Weighted clusters for the spin-1/2 Heisenberg model on a modulated simple cubic lattice, J = (1, 0.3)

Spins 1/2 sit on an infinite simple cubic lattice with a periodic pattern of couplings. Its 3D cell has four sites (A1 to A3, B), and B(0,−1,0) is B shifted by (0,−1,0) cells. Each cell's twelve bonds form two symmetry classes:
class 1, J₁ = 1: A1–B(0,−1,0), A1–B(0,0,1), A2–B, A2–B(1,0,1), A3–B, A3–B(−1,−1,0) (making separate nets)
class 2, J₂ = 0.3: A1–A2, A1–A2(−1,−1,0), A1–A3, A1–A3(1,0,1), A2–A3(1,0,0), A2–A3(1,1,1) (making a connected net)
H = Σ J Sᵢ·Sⱼ counts each bond once, with ħ = 1. Bound the ground-state energy per site, e.

Bounds are rounded outwards (lower ones down, upper ones up). Unless stated otherwise, gaps and percentages come from the printed numbers.

Let c₁, c₂ be the means of ⟨S·S⟩ over each class. Then e = 1.5 c₁ + 0.45 c₂. Adding angular momenta shows 6c₁ ≥ −2 on a six-arm star (B, A2, A3, A1(0,1,0), A1(0,0,−1), A2(−1,0,−1), A3(1,1,0)) and 2c₁ + 4c₂ ≥ −2 on a six-arm star (A1, A2, A3, B(0,−1,0), B(0,0,1), A2(−1,−1,0), A3(1,0,1)). Multiplying by 0.2125 and 0.1125 and summing gives e ≥ −0.6500.

Any state bounds e from above. These repeat a unit along the given cell vectors, perhaps with commuting or disjoint gates on top, so that interval arithmetic can evaluate them on the infinite lattice.
optimized unit | repeated by | e ≤
eight unentangled spins | (1,1,0) (1,0,1) (0,1,1) | −0.4875 + 10⁻⁶
eight spins with 24 commuting gates exp(−iθSᶻSᶻ), one a bond, in local axes | (1,1,0) (1,0,1) (0,1,1) | −0.5887
one 16-site cluster | (2,2,0) (1,0,1) (0,1,1) | −0.5529
one 16-site cluster joined by four 4-site gates | (2,2,0) (1,0,1) (0,1,1) | −0.5900

For Anderson's cluster bound, spread one cell's total couplings, 6 for c₁ and 1.8 for c₂, over the matching terms in a cluster, to make an operator W. Averaged over its symmetry copies, ⟨W⟩ = 4e in the ground state, so e ≥ λ/4 for its lowest eigenvalue λ. The weights can be tuned, and other terms added with weights that cancel over equivalent places, since neither changes that average. These are six of 50 clusters tried with tuned weights, each the best trade-off of bound and simplicity in its size range, except V, picked as a weaker contrast:
I, a square with two of its 16 neighbours: A1, A2, B, A3, A2(−1,0,−1), A3(1,1,0)
II, a square with four of its 16 neighbours: A1, A2, B, A3, A1(0,1,0), A1(0,0,−1), A2(−1,0,−1), A3(1,1,0)
III, B with its six neighbours and four further sites: B, A1(0,0,−1), A1(0,1,0), A2, A3, A2(−1,0,−1), A3(1,1,0), A1, A1(1,1,0), A1(−1,0,−1), A1(0,1,−1)
IV, a class-1 bond with nine of its ten neighbours and two further sites: A1, B(0,−1,0), A1(0,−1,−1), B(0,−2,−1), A1(0,−2,−2), A2(0,−1,0), A3(1,0,0), A3(0,−1,0), A2(−1,−1,−1), A2, A3, A2(−1,−1,0), A3(1,0,1)
V, A1 with its six neighbours and six further sites: A1, B(0,−1,0), B(0,0,1), A1(0,1,1), A1(0,−1,−1), A2, A3, A2(−1,−1,0), A3(1,0,1), B, B(−1,−1,0), B(1,0,1), B(0,−1,1)
VI, A1 with its six neighbours and nine further sites: A1, B(0,−1,0), B(0,0,1), A1(0,−1,−1), A2, A3, A2(−1,−1,0), A3(1,0,1), A2(−1,0,0), A2(0,0,1), A3(0,0,1), A3(1,1,1), A2(0,−1,0), A3(1,0,0), A3(0,−1,0), A2(−1,−1,−1)

The table has certified lower bounds on e, with the number of free weights in brackets. The gap is from a row's best bound to the best trial state's energy, relative to that energy's magnitude, 0.5900.
cluster | sites | bonds by class | equal weights | tuned weights | added pair terms | added four-site terms | gap | seconds
I | 6 | 4+2 | −0.7652 | −0.7648 (1) | −0.7522 (3) | −0.7520 (8) | 27% | 0.1
II | 8 | 6+2 | −0.7029 | −0.7019 (2) | −0.6747 (7) | −0.6715 (37) | 14% | 0.5
III | 11 | 6+8 | −0.6710 | −0.6703 (1) | −0.6660 (3) | −0.6656 (12) | 13% | 0.6
IV | 13 | 8+8 | −0.7270 | −0.6564 (5) | −0.6489 (12) | −0.6488 (66) | 10% | 21
V | 13 | 12+4 | −0.7893 | −0.7473 (2) | −0.7447 (4) | −0.7441 (10) | 26% | 1
VI | 16 | 11+12 | −0.6622 | −0.6410 (6) | −0.6272 (19) | not run | 6.3% | 27
On VI, tuned weights close 29% of the gap from −0.6622 and added pair terms 19%. The 11 sites of III beat the 13 of V by 0.0785.

Number the sites of VI from 1 to 16. Each row's terms share its weight evenly.
for | terms | equal weight | mean in a ground state of that W | tuned weight
c₁ | 1–2 | 6/11 | −0.291 | 1.2
c₁ | 1–3 | 6/11 | −0.306 | 0.6
c₁ | 2–4 | 6/11 | −0.344 | 0.7
c₁ | 2–13, 2–14, 2–15, 2–16 | 24/11 | −0.327 | 3
c₁ | 3–9, 3–10, 3–11, 3–12 | 24/11 | −0.348 | 0.5
c₂ | 1–5, 1–6, 1–7, 1–8 | 0.6 | −0.300 | 1.6
c₂ | 5–12, 6–9, 7–11, 8–10 | 0.6 | −0.403 | 0.1
c₂ | 5–14, 6–16, 7–15, 8–13 | 0.6 | −0.399 | 0.1
Equal weights let c₁ be −0.348 on 3–9 but −0.291 on the equivalent 1–2. Tuning gives these two terms the weights 0.13 and 1.2, and both means become −0.331 in a mixture of the tuned W's lowest states. For total Sᶻ = 0, 1, 2, 3, 4, W's lowest levels are −2.5643, −2.5643, −2.5643, −2.4893, −2.3794, and no other sector goes below the least of them. With these rounded weights, interval Cholesky factorization proves W ≥ −2.5644, so e ≥ −0.6411. The table's −0.6410 comes from a separate certificate, with the weights tuned to seven decimals.

That optimum still tells apart operators that the lattice makes equivalent. Added terms equalize the sets (a), (b) and (c) in turn, each the best of up to four tried, using seven of the 13 further free weights.
set | added terms | mean just before its turn | weight
(a) | S·S on 1–9, 1–10, 1–11, 1–12 | 0.214 | −1.443
(a) | S·S on 1–13, 1–14, 1–15, 1–16 | 0.233 | −0.921
(a) | S·S on 4–13, 4–14, 4–15, 4–16 | 0.250 | 0.682
(a) | S·S on 5–6, 5–8, 6–7, 7–8 | 0.246 | 0.511
(a) | S·S on 9–11, 9–12, 10–11, 10–12 | 0.246 | 0.397
(a) | S·S on 13–14, 13–15, 14–16, 15–16 | 0.249 | 0.774
(b) | S·S on 2–9, 2–10, 2–11, 2–12 | −0.199 | 0.328
(b) | S·S on 3–13, 3–14, 3–15, 3–16 | −0.249 | −0.328
(c) | S·S on 5–7, 6–8 | 0.250 | 0.255
(c) | S·S on 9–16, 10–13, 11–15, 12–14 | 0.232 | −0.255
The eight earlier weights are now 1.36, 0.564, 0.816, 3.195, 0.065, 1.8, 0, 0. With this rounding, W ≥ −2.5112, so e ≥ −0.6278, a gain of 0.0133. With unrounded weights, the three steps bring 76%, 17% and 7% of the gain. The table's −0.6272 comes from a separate certificate, with all 19 free weights tuned to seven decimals.

The best lower bound is the table's entry for VI with added pair terms, whose certificate isn't printed. So −0.6272 ≤ e ≤ −0.5900, which is 0.1025 to 0.1397 below the unentangled state's −0.4875. Quantum Monte Carlo on 864 sites at temperature 1/40 gives an uncertified −0.5984 ± 0.0001, 77% of the way from the lower bound to the upper.
uncertified mean | optimum of cluster VI | best trial state | difference × coefficient in e
c₁ | −0.3253 | −0.3188 | 0.0098
c₂ | −0.3093 | −0.2485 | 0.0274
The last column adds up to 0.0372, which is cluster VI's gap.

Retuning cluster IV, without added terms, at other values of J₂ gives these bounds, beside its uncertified means:
J₂ | e ≥ | c₁ | c₂
−0.3 | −0.6074 | −0.33 | 0.24
−0.1 | −0.5356 | −0.33 | 0.24
0.1 | −0.5512 | −0.33 | −0.35
0.5 | −0.7622 | −0.33 | −0.35
0.7 | −0.8683 | −0.33 | −0.35
1.1 | −1.0807 | −0.33 | −0.35
Used as a trial state at another J₂, the original ground state has energy e + (1.5 c₂)(J₂ − 0.3), which can't be below that row's bound. Since e ≤ −0.5900, J₂ = 1.1 gives c₂ ≥ (−1.0807 + 0.5900)/1.2 ≥ −0.409 and J₂ = 0.1 gives c₂ ≤ (−0.5512 + 0.5900)/(−0.3) ≤ −0.129.